A ground-state bootstrap for a spin-½ chain with XXX, XXZ, ZXX and Z terms

Each site n ∈ ℤ has a spin ½, with Pauli matrices Xₙ, Yₙ, Zₙ, and

H = Σₙ [−XₙXₙ₊₁Xₙ₊₂ − 0.5 (XₙXₙ₊₁Zₙ₊₂ + ZₙXₙ₊₁Xₙ₊₂) − 0.75 Zₙ].

Without a trial state, bound ⟨XₙXₙ₊₁⟩ and the energy per site, e, in every translation-invariant ground state.

Bounds are rounded outwards (lower ones down, upper ones up). Widths and percentages come from the printed bounds.

A ground state is stationary and no local operator A can lower its energy, so ⟨[H, A]⟩ = 0 and ⟨A†[H, A]⟩ ≥ 0. Here

[H, Xₙ] = 2i(−0.75Yₙ − 0.5Xₙ₋₂Xₙ₋₁Yₙ − 0.5YₙXₙ₊₁Xₙ₊₂),
[H, Yₙ] = 2i(0.75Xₙ + 0.5Xₙ₋₂Xₙ₋₁Xₙ − Xₙ₋₂Xₙ₋₁Zₙ − 0.5Zₙ₋₂Xₙ₋₁Zₙ − Xₙ₋₁ZₙXₙ₊₁ − 0.5Xₙ₋₁ZₙZₙ₊₁ − 0.5Zₙ₋₁ZₙXₙ₊₁ + 0.5XₙXₙ₊₁Xₙ₊₂ − ZₙXₙ₊₁Xₙ₊₂ − 0.5ZₙXₙ₊₁Zₙ₊₂),
[H, Zₙ] = 2i(Xₙ₋₂Xₙ₋₁Yₙ + 0.5Zₙ₋₂Xₙ₋₁Yₙ + Xₙ₋₁YₙXₙ₊₁ + 0.5Xₙ₋₁YₙZₙ₊₁ + 0.5Zₙ₋₁YₙXₙ₊₁ + YₙXₙ₊₁Xₙ₊₂ + 0.5YₙXₙ₊₁Zₙ₊₂).

A semidefinite program over locally translation-invariant density matrices on four spins gives only ⟨XₙXₙ₊₁⟩ ≥ −1. Each line adds one equation, or the real part of one inequality, rescaled and with its strings translated to the origin. It was picked for its gain and brevity, from up to 12 violated ones tried at that step. Its value at the previous optimum and the program's new bound follow. Any last steps that gained almost nothing are left out.
- A = X₁Y₂ − iX₁Z₂: ⟨9Z₁ + 16X₁X₂ + 4X₁Z₂ + 10Z₁X₂ + 8X₁X₃ + 4X₁Z₃ + 24X₁X₂X₃ + 14X₁X₂Z₃ + 6Z₁X₂X₃ + 4X₁X₂Z₃X₄⟩ ≥ 0 (was −8.00), and now ⟨XₙXₙ₊₁⟩ ≥ −0.846.
- A = Y₁X₂: ⟨3X₁X₂ − 4X₁Z₂ − 3Y₁Y₂ − 2Z₁Z₂ + 2X₁X₃ − 4Z₁X₃ − 2Z₁Z₃ + 2X₁X₂X₃X₄ − 4X₁X₂Z₃X₄ − 2Y₁Y₂X₃X₄ − 2Z₁X₂Z₃X₄⟩ = 0 (was 1.56), and now ⟨XₙXₙ₊₁⟩ ≥ −0.830.

Starting afresh from ⟨XₙXₙ₊₁⟩ ≤ 1:
- A = X₁Y₂: ⟨3X₁X₂ − 3Y₁Y₂ − 4Z₁X₂ − 2Z₁Z₂ + 2X₁X₃ − 4X₁Z₃ − 2Z₁Z₃ + 2X₁X₂X₃X₄ − 2X₁X₂Y₃Y₄ − 4X₁Z₂X₃X₄ − 2X₁Z₂X₃Z₄⟩ = 0 (was 7.00), and now ⟨XₙXₙ₊₁⟩ ≤ 0.839.
- A = Y₁Z₂: ⟨X₁Z₂ + 2X₁X₂X₃Z₄ − 4X₁X₂Z₃Z₄ + 4Y₁Y₂X₃X₄ + 2Y₁Y₂X₃Z₄ − 2Z₁X₂Z₃Z₄⟩ = 0 (was 2.94), and now ⟨XₙXₙ₊₁⟩ ≤ 0.819.
- A = Y₁ + iZ₁: ⟨3Z₁ − 16X₁X₂ − 4X₁Z₂ − 4Z₁X₂ − 8X₁X₃ − 4X₁Z₃ − 4Z₁X₃ + 24X₁X₂X₃ + 10X₁X₂Z₃ + 10Z₁X₂X₃⟩ ≥ 0 (was −25.64), and now ⟨XₙXₙ₊₁⟩ ≤ 0.809.

Starting afresh from e ≤ 1.426:
- A = 2X₁Y₂ + iX₁Z₂: ⟨27Z₁ − 32X₁X₂ − 8X₁Z₂ − 20Z₁X₂ − 16X₁X₃ − 8X₁Z₃ + 60X₁X₂X₃ + 38X₁X₂Z₃ + 18Z₁X₂X₃ − 8X₁X₂Z₃X₄⟩ ≥ 0 (was −129.98), and now e ≤ 0.544.
- A = Y₁X₂ + 3iY₁Y₂: ⟨30Z₁ − 6X₁X₂ − 9Z₁Z₂ + 42X₁X₂X₃ + 20X₁X₂Z₃ + 22Z₁X₂X₃ − 12X₁X₂X₃Z₄ − 6X₁X₂Z₃Z₄ − 6Z₁X₂X₃Z₄⟩ ≥ 9 (was −25.28), and now e ≤ 0.174.
- A = X₁ + 2iY₁ + 2iY₁Z₂: ⟨15Z₁ + 24Z₁Z₂ + 80X₁X₂X₃ + 50X₁X₂Z₃ + 34Z₁X₂X₃ − 8X₁X₂Z₄ + 32X₁X₂X₃Z₄ + 16X₁X₂Z₃Z₄ + 16Z₁X₂X₃Z₄⟩ ≥ 12 (was −55.59), and now e ≤ −0.007.

The state may be averaged over complex conjugation and over the Pauli strings that commute with H, which settles many equations. With the remaining ones that fit the window (for single strings A within it), and the inequalities of all A on k adjacent spins, the bounds are as follows. Widths are those of e, relative to the estimate |e| ≈ 1.41543 from the trial state below.

spins | k | equations | ⟨XₙXₙ₊₁⟩ | e | width / |e| | time
3 | 1 | 1 | −0.867 to 0.830 | −1.545 to 0.093 | 116% | 0.04 s
4 | 2 | 5 | −0.670 to 0.807 | −1.426 to −0.321 | 78% | 0.09 s
5 | 3 | 22 | −0.377 to 0.802 | −1.41597 to −0.763 | 46% | 1 s
6 | 3 | 92 | −0.341 to 0.8011 | −1.4155 to −0.794 | 44% | 28 s

A matrix-product state of bond dimension 16 has ⟨XₙXₙ₊₁⟩ = 0.8010 and proves e ≤ −1.41543. On five spins:

conditions | ⟨XₙXₙ₊₁⟩
equations only | −0.965 to 0.808
equations, k = 1 | −0.783 to 0.802
equations, k = 2 | −0.605 to 0.802
equations, k = 3 | −0.377 to 0.802
e ≤ −1.41543 only | 0.785 to 0.814
equations, k = 3, e ≤ −1.41543 | 0.7968 to 0.8012

The interval from commutators, of width 1.179, is 41 times wider than the one from the trial energy, of width 0.029. On five spins positivity alone gives e ≥ −1.41597, and commutators add nothing to these digits. Without a trial state, the best bounds are −0.341 ≤ ⟨XₙXₙ₊₁⟩ ≤ 0.8011 and −1.4155 ≤ e ≤ −0.794. They come from the first table's row for six spins. The programs' certificates are not printed.